Resonant atoms and molecules on the Kekulé honeycomb lattice at filling 1

Each site of the infinite Kekulé honeycomb lattice (disjoint hexagons, joined by link bonds) holds any number of atoms a and molecules b, with n = n_a + 2n_b. A site has 2 hexagon bonds and 1 link bond.
H = −Σ_hexagon K_ij − ¼ Σ_link K_ij + Σ u_i, with K_ij = a_i†a_j + ½b_i†b_j + h.c. and u = ¾n(n − 1) − (3/16)(b†a² + h.c.).
Bound e, the lowest energy per site at mean density ⟨n⟩ = 1.

Bounds and percentage ranges are rounded outwards (lower ends down, upper ends up), and the tail's coefficients down. Gaps and other percentages come from the printed numbers.

Anderson's bound writes H as a sum of overlapping cluster Hamiltonians h, each at least its lowest level. A chemical potential handles the density: replacing u by v = u + n shifts e by 1. Each h conserves N = Σ n, so small N can be diagonalized (levels at or near the minimum are rounded down, to certified floors). For the tail of large N, h is bounded by a sum of one-site floors, since ±K_ij ≤ n_i + n_j, and b†a² + h.c. ≤ 4n_b + ¼n_a(n_a − 1) gives u ≥ −(69/64)n + (45/64)n².
A hexagon bond has h = −K₁₂ + (4/9)(v₁ + v₂). On |b, 0⟩, |a, a⟩, |a², 0⟩ (symmetrized) it is [19/18, 0, −(1/12)√2; 0, 8/9, −2; −(1/12)√2, −2, 14/9]. For N = 0…5 the lowest levels are 0, −0.556, −0.8085, −0.747, −0.368, 0.333. For whole n the floor is 0.3125n² − (149/144)n ≥ 0.6n − 251/120 on each end, so h ≥ 0.6N − 251/60, which is at least −0.5834 from N = 6 on.
A link bond has 1/4 times the h of a hexagon bond.
So e ≥ −1 − 0.8085 + 1/2 × (−0.2022) ≥ −1.910.

For the star of bonds around a site, let h be 0.6u + 0.51n at the centre, plus the mean of 0.39u + 0.58n − K over its 2 hexagon neighbours, plus 0.01u + 0.11n − 0.125K for its link neighbour. For N = 0…6 the lowest levels are 0, −0.331, −0.509, −0.5758, −0.5752, −0.54, −0.48, and none is below −0.400 from there to N = 18. For whole n the floor is 0.42187n² − 1.2619n ≥ 0.15n − 1.13632 on the centre, 0.1371n² − 0.42024n ≥ 0.15n − 0.59208 on each of 2 tips and 0.0070312n² − 0.025782n ≥ 0.15n − 1.0969 on one tip, so h ≥ 0.15N − 3.41738, which is at least −0.5674 from N = 19 on. The stars add up to H with u replaced by u + 1.2n, so e ≥ −1.2 − 0.5758 ≥ −1.776.

Trial states bound e from above. The best Gutzwiller product of one-site states that was found has probabilities P(0), P(1), … ≈ 0.290, 0.464, 0.205, 0.037, 0.004, <0.001, … with |⟨a⟩| = 0.98 and |⟨b⟩| = 0.03. From its unrounded amplitudes, on-site energy 0.497 and hopping −2.149 give e ≤ −1.652. Products of clusters of 2 sites, holding 1/2 of the hexagon bonds, give −1.666. Those of 3 sites, holding 2/3 of the hexagon bonds, give −1.674.

In the table, a cluster's bonds first have equal weights within a class, each with its share of its ends. Then each u, n and bond gets its own weight. The chemical potential is optimized for every entry. Sectors up to the listed N (lower for a row's smaller clusters) are certified one by one, on symmetric states, which hold the lowest level by Perron–Frobenius. An asterisk means that the tail's floor is reached, so a higher N could do better. Gaps from the reweighted bounds to −1.674 are relative to T = 2.15, the size of the hopping energy in the cluster product.
clusters | sites | N ≤ | states in the largest sector | e ≥ (equal) | e ≥ (reweighted) | gap | seconds
bonds | 2, 2 | 18 | 195 | −1.910 | −1.910 | 11% | 0.3
pairs of adjacent bonds of one class + link bonds | 3, 2 | 10 | 332 | −1.829 | −1.823 | 6.9% | 0.3
stars | 4 | 19 | 36961 | −1.779 | −1.776* | 4.7% | 22

For the stars, leaving the weights of n or of u unoptimized gives −1.776 or −1.779. With all weights free, also making equivalent sites agree on every P(n) up to n = 4 gives −1.775. Thus −1.775 ≤ e ≤ −1.674, and the Gutzwiller bound is too high by 1.0% to 5.8% of T.

With the hopping scaled by s, using reweighted pairs of adjacent bonds of one class + link bonds:
s | e ≥ | Gutzwiller e ≤
1/4 | −0.256 | −0.150
1/2 | −0.747 | −0.608
3/4 | −1.279 | −1.120
5/4 | −2.373 | −2.193
3/2 | −2.927 | −2.740
2 | −4.041 | −3.842
As e is concave in s, the true hopping energy at s = 1 is at least (−4.041 + 1.674)/1 = −2.367 and at most (−1.674 + 0.256)/0.75 < −1.890.